Raising a lower bound a few operators at a time: 7 electrons in 5 orbitals of CrC⁻ at 2.90 Å

CrC⁻, with its nuclei 2.90 Å apart along z. We keep 7 electrons in 5 localized ROHF/def2-TZVP orbitals of the doublet, and freeze the other 24. Filled in the mean field: 1 = s(C), 2 = s(Cr), 3 = p(C). Half filled: 4 = pz(C). Empty: 5 = p′(C).

Let a_p and b_p remove an up and a down electron from orbital p, and E_pq = a_p†a_q + b_p†b_q. Then H = Σ h_pq E_pq + ½ Σ (pq|rs) (E_pq E_rs − δ_qr E_ps) is defined by these rounded integrals, with h_pq = h_qp and (pq|rs) = (qp|rs) = (rs|pq). Any others are set to zero. That can drop small repulsion integrals, apart from their mean field, which we add to h. With that and the rounding, this H is only a model of the active space. Energies are in millihartree.
h11 = −2591, h22 = −1109, h33 = −2084, h44 = −2132, h55 = −2313, h12 = −138, h14 = 9, h24 = 184
(11|11) = 543, (11|22) = 157, (11|33) = 476, (11|44) = 483, (11|55) = 552, (22|22) = 250, (22|33) = 154, (22|44) = 165, (22|55) = 153, (33|33) = 453, (33|44) = 416, (33|55) = 469, (44|44) = 469, (44|55) = 476, (55|55) = 609
(12|12) = 4, (13|13) = 93, (14|14) = 98, (15|15) = 112, (23|23) = 3, (24|24) = 10, (34|34) = 22, (35|35) = 25, (45|45) = 26
(11|12) = 28, (11|14) = 8, (11|24) = −44, (22|12) = −6, (22|14) = −24, (22|24) = 6, (33|12) = 24, (33|14) = 7, (33|24) = −37, (44|12) = 24, (44|14) = 13, (44|24) = −42, (55|12) = 28, (55|14) = 15, (55|24) = −42
(12|14) = −9, (12|24) = −6, (13|23) = 8, (13|34) = 3, (14|24) = 8, (15|25) = 7, (15|45) = 7, (23|34) = −3, (25|45) = −2

E₀ is the lowest energy of this finite-basis H for 7 electrons with total spin 1/2. ⟨H⟩ is linear in the moments γ_pq = ⟨E_pq⟩ and Γ(pq|rs) = ⟨E_pq E_rs⟩ − δ_qr γ_ps, the spin-free one- and two-electron reduced density matrices (RDMs). As H is real, we can take the state to be real, with γ_pq = γ_qp and Γ(pq|rs) = Γ(rs|pq) = Γ(qp|sr). Minimizing ⟨H⟩ over all values of the moments that meet a chosen set of necessary conditions is a semidefinite program, and gives a lower bound (the variational 2-RDM method, or bootstrap).

Our operators are the excitations E_pq, the triplet excitations M_pq = √6 b_p†a_q, the singlet pairs S_pq = b_q a_p + b_p a_q, the triplet pairs T_pq = √6 a_q a_p, the hole pairs S† and T†, and c_p = √2 a_p and c†. The square roots only clear fractions. Averaging a state over all directions of its spin leaves γ and Γ unchanged, so we always do so, for trial states too. Then γ and Γ determine the averages of our operators' products. Normal ordering gives
⟨E_pq†E_rs⟩ = δ_pr γ_qs + Γ(qp|rs)
⟨M_pq†M_rs⟩ = 3δ_pr γ_qs − Γ(qp|rs) − 2Γ(qs|rp)
⟨S_pq†S_rs⟩ = Γ(pr|qs) + Γ(ps|qr)
⟨T_pq†T_rs⟩ = Γ(pr|qs) − Γ(ps|qr)
⟨c_p†c_q⟩ = γ_pq
For holes, replace γ_pq by 2δ_pq − γ_pq, and add 2δ_pq w_rs + 2δ_rs w_pq − δ_ps w_rq − δ_rq w_ps to each Γ(pq|rs), where w = δ − γ.

The N-representability conditions that we impose are:
- Sum rules, two for the number of electrons and one for the total spin: R = Σ γ_pp − 7, R_pq = Σ_r Γ(pq|rr) − 6γ_pq and V = Σ Γ(pq|qp) + 12 are zero.
- Box bounds: 0 ≤ γ_pp ≤ 2, 0 ≤ Γ(pp|qq) ≤ 4, and any other γ is within ±1 and Γ within ±2.
- ⟨A†A⟩ ≥ 0 for each single operator A above.
- The square O†O has ⟨O†O⟩ ≥ 0 for every real combination O of the operators in a chosen basis, so that their moment matrix ⟨A†B⟩ is positive semidefinite. It has a block for each type of operator, and the constant 1 counts as type E. Complete blocks give the P (S, T), Q (S†, T†) and G (E, M) conditions.

This H is small enough to diagonalize, so we do that first. To make a trial state, we take the main kets of the exact lowest state, and optimize and round their amplitudes. This trial state, which we don't normalize, gives an upper bound. In its kets, pq creates the singlet pair a_p†b_q† + a_q†b_p†, pp creates a_p†b_p†, and a lone p creates a_p†.
ψ = 50|11 22 44 3⟩ − 6|11 22 55 3⟩ − 6|22 44 55 3⟩ + |14 22 55 3⟩
Its energy is U ≈ −7533.303, and its correlation energy, counted from its first ket, is 17.3. The orbitals hold 1.97, 2.00, 1.00, 1.97 and 0.06 electrons. By the gap we mean U minus the lower bound, and by a gain or loss a rise or fall of the lower bound. We also solve with complete blocks beforehand, and use that bound and E₀ to judge our progress and decide when to stop.

We start with these operators in the basis:
Complete blocks: S, S†
The bound is then −7723.6.

At each step we look for single operators or small groups that would rule out the current minimizer, and shortlist them, mainly by cheap estimates that use ψ. We try each candidate by solving again, and keep the one that raises the bound most per operator. Those that we show or work through are picked afterwards: the winner, and a sample that favours large gains and violations. Choices are made before rounding, and ties or very near ties are broken arbitrarily. Gains, losses and computed bounds follow from the rounded gaps, so a very small gain or loss shows as zero. Moments, matrix entries, weights and other diagnostics are each rounded from unrounded values, so they can disagree in the last digits, or show as zero when small. Numbers are computed in floating point unless they are called proved. Proved bounds are rounded outwards, and the windows between them come from the printed numbers, as do percentages. By the minimizer we mean the optimal moments, taken near their analytic centre if they aren't unique.

The dual solution is a certificate: it writes ⟨H⟩ as the bound plus nonnegative terms, such as weighted squares. A term's slack is its value in ψ, so the slacks add up to the gap and show where the bound, or ψ, falls short. In a tight certificate, an operator's square can therefore have a large weight only if the operator nearly annihilates ψ. A certificate's split into squares isn't unique, so squares that we quote in different places can come from different splits. In tables, O combines the new operators, and perhaps some already in the basis, so that its square has a negative average at the minimizer.

Step 1. The gap is 190.3. We try 22 candidates, and show 6.
Slack in each block or other part of the certificate, leaving out any that rounds to zero: box bounds 158, S 30, S† 2.
The off-diagonal moments that lower the minimizer's energy most, relative to ψ, are γ12 = 0.67 (0.00 in ψ; coefficient −276 in ⟨H⟩, counting every term with this moment), Γ(24|55) = 1.63 (0.00 in ψ; coefficient −84 in ⟨H⟩) and γ24 = −0.33 (0.00 in ψ; coefficient 368 in ⟨H⟩).
add | O | ⟨O†O⟩ | in ψ | gain
E21, E24 | E21 + E24 | −5.3 | 0 | 110.3
M12, M14, M22 | M22 − 0.8 M14 + 0.6 M12 | −6.9 | 0.08 | 125.7
M14, M22 | M14 − M22 | −5.3 | 0.08 | 109.3
M21, M24 | M21 + M24 | −5.3 | 0 | 110.4
T12†, T24† | T12† + T24† | −11 | 0 | 110.5
T23†, T34† | T23† − T34† | −5.3 | 0.04 | 5.0
We keep T12† and T24†. Since T12† puts an electron into the nearly full s(Cr), it nearly annihilates ψ, and its square averages to about 0 there. The new certificate has T12† in the square of T12† + 0.2 T24†, with weight 55, and its cross terms with T12† supply −22 of the coefficient −48 of Γ(14|22) in ⟨H⟩.

Step 2. The gap is 79.8. We try 22 candidates, and show 12.
Terms with most slack, taking at most one from each block: 9.3(2 − Γ(24|55)) has 19; 8.0(2 + Γ(14|55)) has 16; 5.4(2 − Γ(12|33)) has 11.
(a) The minimizer has Γ(15|52) = 2 (0.00 in ψ; coefficient 14 in ⟨H⟩), Γ(25|54) = −2 (0.00 in ψ; coefficient −4 in ⟨H⟩), Γ(15|54) = 1.78 (0.01 in ψ; coefficient 14 in ⟨H⟩), γ55 = 0.71, Γ(15|51) = −0.71, Γ(25|52) = −0.71 and Γ(45|54) = −0.22. For O = E15 − E25 − 0.9 E45,
⟨O†O⟩ = [γ55 + Γ(15|51)] + [γ55 + Γ(25|52)] + 0.81[γ55 + Γ(45|54)] − 2Γ(15|52) − 1.8Γ(15|54) + 1.8Γ(25|54) = 0.00 + 0.00 + 0.40 − 4.00 − 3.20 − 3.60 = −10.40, against less than 0.1 in ψ.
Adding E15, E25 and E45 would constrain Γ(15|52) and Γ(25|54), whose box-bound terms have slack 9 + 1 = 10. They gain 49.1.
(b) The minimizer has Γ(12|44) = 2 (0.00 in ψ; coefficient 48 in ⟨H⟩). For A = M14 and B = M24,
⟨A†A⟩ = 3γ44 − 2Γ(11|44) − Γ(14|41) = 0.04
⟨A†B⟩ = −2Γ(12|44) − Γ(14|42) = −2.67, ⟨B†B⟩ = 3γ44 − 2Γ(22|44) − Γ(24|42) = 0.00
So O = A + B has ⟨O†O⟩ = −5.3, against 0.08 in ψ.
Adding M14 and M24 would constrain Γ(12|44), whose box-bound term has slack 11. They gain 17.4.
(c) The minimizer has Γ(24|55) = 2 (0.00 in ψ; coefficient −84 in ⟨H⟩), Γ(22|55) = 1.42 and Γ(44|55) = 0.89. For O = T45 − 0.9 T25,
⟨O†O⟩ = [Γ(44|55) − Γ(45|54)] + 0.81[Γ(22|55) − Γ(25|52)] − 1.8[Γ(24|55) − Γ(25|54)] = 1.11 + 1.73 − 7.20 = −4.36, against 0.23 in ψ.
Adding T25 and T45 would constrain Γ(24|55) and Γ(25|54), whose box-bound terms have slack 19 + 1 = 20. They gain 10.2.
Gains from other candidates: E24 and E55 → 19.5; M12 and M55 → 22.9; M15, M25 and M45 → 35.9; M15 and M45 → 12.8; M21 and M55 → 24.1; T13, T23 and T34 → 14.8; T13†, T23† and T34† → 25.9; T14† → 5.7; T23† and T34† → 4.0.
We keep E15, E25 and E45. Since E15 puts an electron into the nearly full s(C), it nearly annihilates ψ, and its square averages to only 0.029 there. The new certificate has E15 in the square of E15 − 0.16 E25 − 0.13 E45, with weight 32.

If a square averages to −v at the minimizer, forcing it up to zero should raise the bound by about kv²/2, where k is its stiffness. A new operator often gains more than that, since it allows other squares too. One extra solve gives the stiffness of every square: 1/k = gᵀ(∇²Φ)⁻¹g, where g is the gradient of that average with respect to the independent moments, and Φ = −μ Σ log det is the interior-point solver's barrier, summed over the blocks and scalar inequalities, at the central path's point with μ = gap/200. These estimates can be a poor guide, so we leave them out at steps where box bounds account for much of the gap, and out of a step's table, or its set of worked examples, if that has an estimate far above the gap.

Step 3. The gap is 30.7. We try 22 candidates, and show 6.
Terms with most slack: the square of S24 − S14 − 0.98 S33 + 0.86 S12 + … with weight 1.2 has 10; 2.0(2 − Γ(23|34)) has 4.0.
The minimizer has Γ(12|41) = −1.79 (0.00 in ψ; coefficient −18 in ⟨H⟩), γ44 = 1.11 (1.97 in ψ), γ11 = 1.99, Γ(11|11) = 1.99, Γ(11|24) = 1.87, Γ(22|44) = 2.22 and Γ(24|42) = −1.11. For O = M11 − M24,
⟨O†O⟩ = [3γ11 − 3Γ(11|11)] + [3γ44 − 2Γ(22|44) − Γ(24|42)] + 2[Γ(11|24) + 2Γ(12|41)] = 0.00 + 0.00 − 3.42 = −3.42, against less than 0.01 in ψ.
Adding M11 and M24 would give the enlarged matrix the lowest eigenvalue −1.7, whose eigenvector's square has stiffness 7.3, which suggests a gain of 11. They gain 3.4.
Other candidates:
add | lowest eigenvector of the enlarged matrix | eigenvalue −v | eigenvector's square in ψ | k | kv²/2 | gain
E11, E24, E33 | 0.7 E24 + 0.6 E33 − 0.4 E11 | −2.5 | 0.03 | 4.6 | 14 | 3.6
M11, M21 | 0.7 M11 + 0.7 M21 | −2.8 | <0.01 | 13 | 51 | 20.5
T14† | 0.7 T14† − 0.7 T12† + 0.2 T24† | −3.6 | 0 | 1.2 | 7.8 | 3.4
T23†, T34† | 0.7 T23† − 0.7 T34† | −4.0 | 0.02 | 1.5 | 12 | 3.9
c1†, c2† | 0.7 c1† + 0.7 c2† | −0.91 | 0.014 | 110 | 46 | 19.9
We keep M11 and M21.

Step 4. The gap is 10.20. We try 22 candidates, and show 8.
The minimizer has Γ(11|24) = 2 (0.00 in ψ; coefficient −88 in ⟨H⟩), Γ(24|33) = −0.82 (0.00 in ψ; coefficient −74 in ⟨H⟩), γ11 = 1.97, γ33 = 0.99, γ44 = 1.47, Γ(11|11) = 1.97, Γ(11|33) = 1.94, Γ(24|42) = −1.46 and Γ(33|33) = 0.07. For O = E24 + 0.7 E33 − 0.6 E11,
⟨O†O⟩ = [γ44 + Γ(24|42)] + 0.49[γ33 + Γ(33|33)] + 0.36[γ11 + Γ(11|11)] + 1.4Γ(24|33) − 1.2Γ(11|24) − 0.84Γ(11|33) = 0.01 + 0.52 + 1.42 − 1.15 − 2.40 − 1.63 = −3.23, against 0.25 in ψ.
Adding E11, E24 and E33 gains 4.65, though none of them helps alone.
Other candidates:
add | O | ⟨O†O⟩ | in ψ | gain
E11, E24 | E24 − 0.4 E11 | −1.0 | 0.63 | 3.68
E14, E55 | E14 + 0.7 E55 | −0.75 | 0.060 | 3.00
M41 | M21 + 0.7 M41 | −2.7 | 0.04 | 7.24
M42 | M11 − 0.5 M42 | −0.69 | 0.024 | 2.02
T13†, T23†, T34† | T23† − T34† − 0.4 T13† | −7.7 | 0.04 | 6.70
T14† | T12† − T14† | −4.3 | 0 | 2.04
c1†, c2†, c4† | c1† − c2† − 0.9 c4† | −1.3 | 0.04 | 3.64
We keep M41, which moves an electron from s(C) to pz(C) and flips its spin.

Step 5. The gap is 2.959. We try 22 candidates, and show 10.
(a) The minimizer has Γ(12|41) = 0.21 (0.00 in ψ; coefficient −18 in ⟨H⟩). For A = M11 and B = M24,
⟨A†A⟩ = 3γ11 − 3Γ(11|11) = 0.00
⟨A†B⟩ = −Γ(11|24) − 2Γ(12|41) = −0.32, ⟨B†B⟩ = 3γ44 − 2Γ(22|44) − Γ(24|42) = 0.00
So O = A + B has ⟨O†O⟩ = −0.64, against 0.002 in ψ.
Adding M24 would give eigenvalue −0.32 and stiffness 3.9, so we expect 0.20. It gains 0.989.
(b) The minimizer has γ24 = 0.11 (0.00 in ψ; coefficient 368 in ⟨H⟩), γ22 = 2.00 and γ44 = 1.91. For O = c2† + 0.7 c4†,
⟨O†O⟩ = [2 − γ22] + 0.49[2 − γ44] − 1.4γ24 = 0.000 + 0.044 − 0.154 = −0.110, against 0.014 in ψ.
Adding c2† and c4† would give eigenvalue −0.075 and stiffness 65, so we expect 0.18. They gain 0.957.
(c) The minimizer has Γ(15|54) = 0.082 (0.01 in ψ; coefficient 14 in ⟨H⟩), Γ(15|51) = −0.053 (−0.029 in ψ; coefficient 112 in ⟨H⟩), γ11 = 1.96, γ55 = 0.094, Γ(15|15) = −0.27, Γ(15|45) = −0.06 and Γ(45|54) = 0.07. For O = E15 − 0.4 E45 + 0.1 E51,
⟨O†O⟩ = [γ55 + Γ(15|51)] + 0.16[γ55 + Γ(45|54)] + 0.01[γ11 + Γ(15|51)] − 0.8Γ(15|54) + 0.2Γ(15|15) − 0.08Γ(15|45) = 0.041 + 0.026 + 0.019 − 0.066 − 0.054 + 0.005 = −0.029, against 0.0018 in ψ.
Adding E51 would give eigenvalue −0.027 and stiffness 1800, so we expect 0.66. It gains 0.354.
Gains from other candidates: E12 and E14 → 0.816; M22 and M42 → 0.986; M23 and M43 → 0.888; M42 → 0.973; T15, T25 and T45 → 0.266; T15 and T45 → 0.218; T14† → 0.981.
We keep M24, which moves an electron from pz(C) to s(Cr) and flips its spin.

Step 6. The gap is 1.970. We try 22 candidates, and show 10.
Terms with most slack: the square of S13† + 0.09 S23† + 0.05 S34† with weight 72 has 1.1.
The minimizer has Γ(14|55) = −0.07 (−0.02 in ψ; coefficient 30 in ⟨H⟩). For A = M15, B = M45 and C = M51,
⟨A†A⟩ = 3γ55 − 2Γ(11|55) − Γ(15|51) = 0.114
⟨A†B⟩ = −2Γ(14|55) − Γ(15|54) = 0.092, ⟨B†B⟩ = 3γ55 − 2Γ(44|55) − Γ(45|54) = 0.10
⟨A†C⟩ = −3Γ(15|15) = 0.82, ⟨B†C⟩ = −3Γ(15|45) = 0.17, ⟨C†C⟩ = 3γ11 − 2Γ(11|55) − Γ(15|51) = 5.80
So O = A − 0.5B − 0.1C has ⟨O†O⟩ = −0.042, against 0.010 in ψ.
Adding M15, M45 and M51 would give eigenvalue −0.035 and stiffness 97, so we expect 0.059. They gain 0.225, though none of them helps alone.
Other candidates:
add | eigenvector | −v | in ψ | k | kv²/2 | gain
E14, E55 | 0.9 E14 + 0.4 E55 | −0.030 | 0.030 | 180 | 0.081 | 0.018
E51 | 0.9 E15 − 0.4 E45 + 0.1 E25 + 0.1 E51 | −0.023 | 0.0023 | 1500 | 0.40 | 0.222
M14 | 0.7 M11 + 0.5 M14 + 0.3 M41 + 0.3 M21 + … | −0.016 | 0.0007 | 1.1 | <0.001 | 0.184
M14, M55 | 0.7 M55 + 0.5 M14 + 0.4 M41 + 0.2 M11 + … | −0.055 | 0.0009 | 40 | 0.061 | 0.385
M55 | 0.9 M55 − 0.3 M21 + 0.2 M41 + 0.2 M24 + … | −0.013 | 0.0035 | 390 | 0.033 | 0.118
T15, T45 | 0.8 T45 + 0.6 T15 | −0.080 | 0.059 | 54 | 0.17 | 0.064
T13†, T34† | 0.8 T13† + 0.6 T34† | −0.10 | 0.029 | 53 | 0.27 | 0.176
T15†, T45† | 0.7 T15† + 0.7 T45† | −0.10 | 0 | 14 | 0.070 | 0.187
T23†, T34† | 0.8 T23† − 0.5 T34† | −0.033 | 0.012 | 54 | 0.029 | 0.083
We keep E51, which moves an electron from s(C) to p′(C). To see why E15 and E51 go together, note that E15|22 44 55 3⟩ = E51|11 22 44 3⟩. These kets have amplitudes −6 and 50 in ψ, so they cancel in E15 + 0.12 E51. Its square averages to 0.00078 in ψ, against 0.029 for E15 alone. The new certificate has E51 in the square of E15 + 0.14 E51 − 0.13 E45 − 0.09 E25, with weight 28.

Step 7. The gap is 1.748. We try 22 candidates, and show 7.
The minimizer has Γ(15|15) = −0.27 (−0.23 in ψ; coefficient 112 in ⟨H⟩). For A = E15, B = E51 and C = E54,
⟨A†A⟩ = γ55 + Γ(15|51) = 0.0383
⟨A†B⟩ = Γ(15|15) = −0.2704, ⟨B†B⟩ = γ11 + Γ(15|51) = 1.936
⟨A†C⟩ = Γ(15|45) = −0.061, ⟨B†C⟩ = γ14 + Γ(15|54) = 0.00, ⟨C†C⟩ = γ44 + Γ(45|54) = 1.95
So O = A + 0.14B + 0.03C has ⟨O†O⟩ = −0.0014, against 0.0010 in ψ.
Adding E54 would give eigenvalue −0.0026 and stiffness 5700, so we expect 0.019. It gains 0.056.
Other candidates:
add | eigenvector | −v | in ψ | k | kv²/2 | gain
E23, E43 | 0.9 E23 − 0.4 E43 | −0.0081 | 0.0022 | 710 | 0.023 | 0.053
E24, E55 | E24 − 0.1 E55 | −0.0018 | 0.0022 | 3500 | 0.006 | 0.023
M14 | 0.7 M11 + 0.4 M14 + 0.4 M41 + 0.4 M21 + … | −0.012 | 0.0003 | 79 | 0.006 | 0.184
M25, M45 | 0.9 M25 + 0.4 M45 | −0.011 | 0.012 | 110 | 0.007 | 0.050
M44, M55 | 0.8 M55 + 0.6 M44 + 0.3 M24 + 0.1 M11 + … | −0.033 | <0.0001 | 10 | 0.005 | 0.046
T23†, T34† | 0.8 T23† − 0.6 T34† | −0.038 | 0.018 | 49 | 0.035 | 0.088
We keep M14, which moves an electron from pz(C) to s(C) and flips its spin. The new certificate has M14 in the square of M11 + 0.41 M21 + 0.14 M14 + 0.04 M41, with weight 53, and its cross terms with M14 supply all of the coefficient −18 of Γ(12|14) in ⟨H⟩.

With 11 operators added, the bound is −7534.867 and the gap is 1.564. We stop here, because little is left to gain in this way.

To judge what completing one block would gain, we can add up kv²/2 over the negative eigenvectors that it would have at the last minimizer:
block | lowest eigenvalue | Σ kv²/2 | gain
E | −0.015 | 0.018 | 0.076
M | −0.040 | 0.051 | 0.222
T | 0.043 | 0 | 0.000
T† | −0.036 | 0.025 | 0.133
Completing every block, which gives all of P, Q and G, would leave a gap of 1.308. Adding the T1 and T2 conditions as well, ⟨O†O + OO†⟩ ≥ 0 for every cubic O, would leave 0.088.

To see which of the first 6 choices still matter, we take each out of the final basis in turn:
operators | gain when added | loss if removed now
T12†, T24† | 110.5 | 0.086
E15, E25, E45 | 49.1 | 59.7
M11, M21 | 20.5 | 23.28
M41 | 7.24 | 6.26
M24 | 0.989 | 0.858
E51 | 0.222 | 0.222

Every eigenstate is also stationary, with ⟨[H, E_pq]⟩ = 0, which is linear in the same moments.
This is what the most violated of these conditions would have gained at step 2, where the gap was 79.8 and our choice gained 49.1:
condition | value at the minimizer | gain
⟨[H, E12]⟩ = 0 | −64 | 4.0
⟨[H, E14]⟩ = 0 | 54 | 0.2
⟨[H, E24]⟩ = 0 | −100 | 3.3
Imposing them for all p and q gains 16.8 at that step, 0.069 with the final basis, and 0.000 with complete blocks.

For a proof in whole numbers, we take the conditions that we chose, and leave out operators or split blocks wherever that loses little. We then search for whole numbers near their sum-of-squares certificate for 100⟨H⟩, by lattice reduction and simulated annealing, having found nothing good enough for 10⟨H⟩, 20⟨H⟩ or 40⟨H⟩. Each Gram matrix Z below is given by its lower triangle. It is positive semidefinite, since in Gaussian elimination every pivot is positive, and so Σ Z_AB ⟨A†B⟩ ≥ 0.

E25: 2032
E15: −500 2008
E45: 600 −400 219
E51: −42 260 −46 34
Pivots: 2032, 1885, 8.0, 0.06

M11: 7990
M21: 800 2761
M24: 233 2200 1893
M14: 706 94 0 89
M41: −322 333 268 −8 75
Pivots: 7990, 2681, 119, 13, 0.22

S55: 1697
S33: 233 36
S11: 225 31 30
S44: 197 27 26 23
S14: 68 9 9 8 3
Pivots: 1697, 4.0, 0.17, 0.05, 0.04

S11†: 15190
S22†: 100 9903
S14†: 767 −300 8060
S12†: 1800 −1100 −101 5495
S24†: −309 2000 800 1600 4357
S44†: 2412 250 442 802 −400 812
S33†: 2294 75 141 400 −150 523 519
S55†: 2445 0 305 371 −100 453 392 406
Pivots: 15190, 9902, 8012, 5150, 3159, 223, 107, 0.14

S13†: 7344
S23†: 800 737
S34†: 300 −300 244
Pivots: 7344, 650, 61

S15†: 8176
S25†: 1200 3536
S45†: 1100 −800 438
Pivots: 8176, 3360, 15

Single squares, with |O|² = O†O: 544|E35|² + 357|M55|² + 4607|M25|² + 13|T45†|² + 2917|T25†|² + 2393|T23†|² + 974|T15†|² + 61|T14†|² + 4310|T12†|² + 3423|T24†|²
Sum rules: −67496 R + 19702 R11 + 3200 R12 + 800 R14 − 8284 R22 − 6800 R24 + 20554 R33 + 20802 R44 + 26337 R55 + 978 V
Subtract the averages of all these from 100⟨H⟩. For example, these coefficients of 100⟨H⟩ split as follows:
Γ(12|21): 400 = −4310 (single squares) − 2761 (M) + 5495 (S†) + 1956 (sum rules) + 20 (remainder)
Γ(13|31): 9300 = 7344 (S†) + 1956 (sum rules)
Γ(14|41): 9800 = −61 (single squares) − 164 (M) + 3 (S) + 8060 (S†) + 1956 (sum rules) + 6 (remainder)
Γ(15|15): 11200 = 520 (E) + 900 (S) + 9780 (S†)
Γ(15|51): 11200 = −974 (single squares) + 2042 (E) + 8176 (S†) + 1956 (sum rules)
Γ(23|32): 300 = −2393 (single squares) + 737 (S†) + 1956 (sum rules)
Γ(24|42): 1000 = −3423 (single squares) − 1893 (M) + 4357 (S†) + 1956 (sum rules) + 3 (remainder)
Γ(34|43): 2200 = 244 (S†) + 1956 (sum rules)
Γ(45|45): 2600 = 788 (S) + 1812 (S†)
The remainder is −752848 − 34γ11 − 242γ22 − 2γ24 + 9γ55 − Γ(11|22) + 11Γ(11|55) + 20Γ(12|21) + 6Γ(14|41) − 12Γ(22|44) + 8Γ(22|55) + 3Γ(24|42) + 8Γ(33|33) + 9Γ(33|55) + 10Γ(44|55), which by the box bounds is at least −753512.
So E₀ ≥ −753512/100. The computed bound was −7534.867, so this shorter proof gives up 0.253.

With the trial state, we have proved −7535.120 ≤ E₀ ≤ −7533.302, a window of 1.818, or 11% of ψ's correlation energy. Our earlier diagonalization gave E₀ ≈ −7533.379, so the lower bound is off by 1.741 and the upper by 0.077.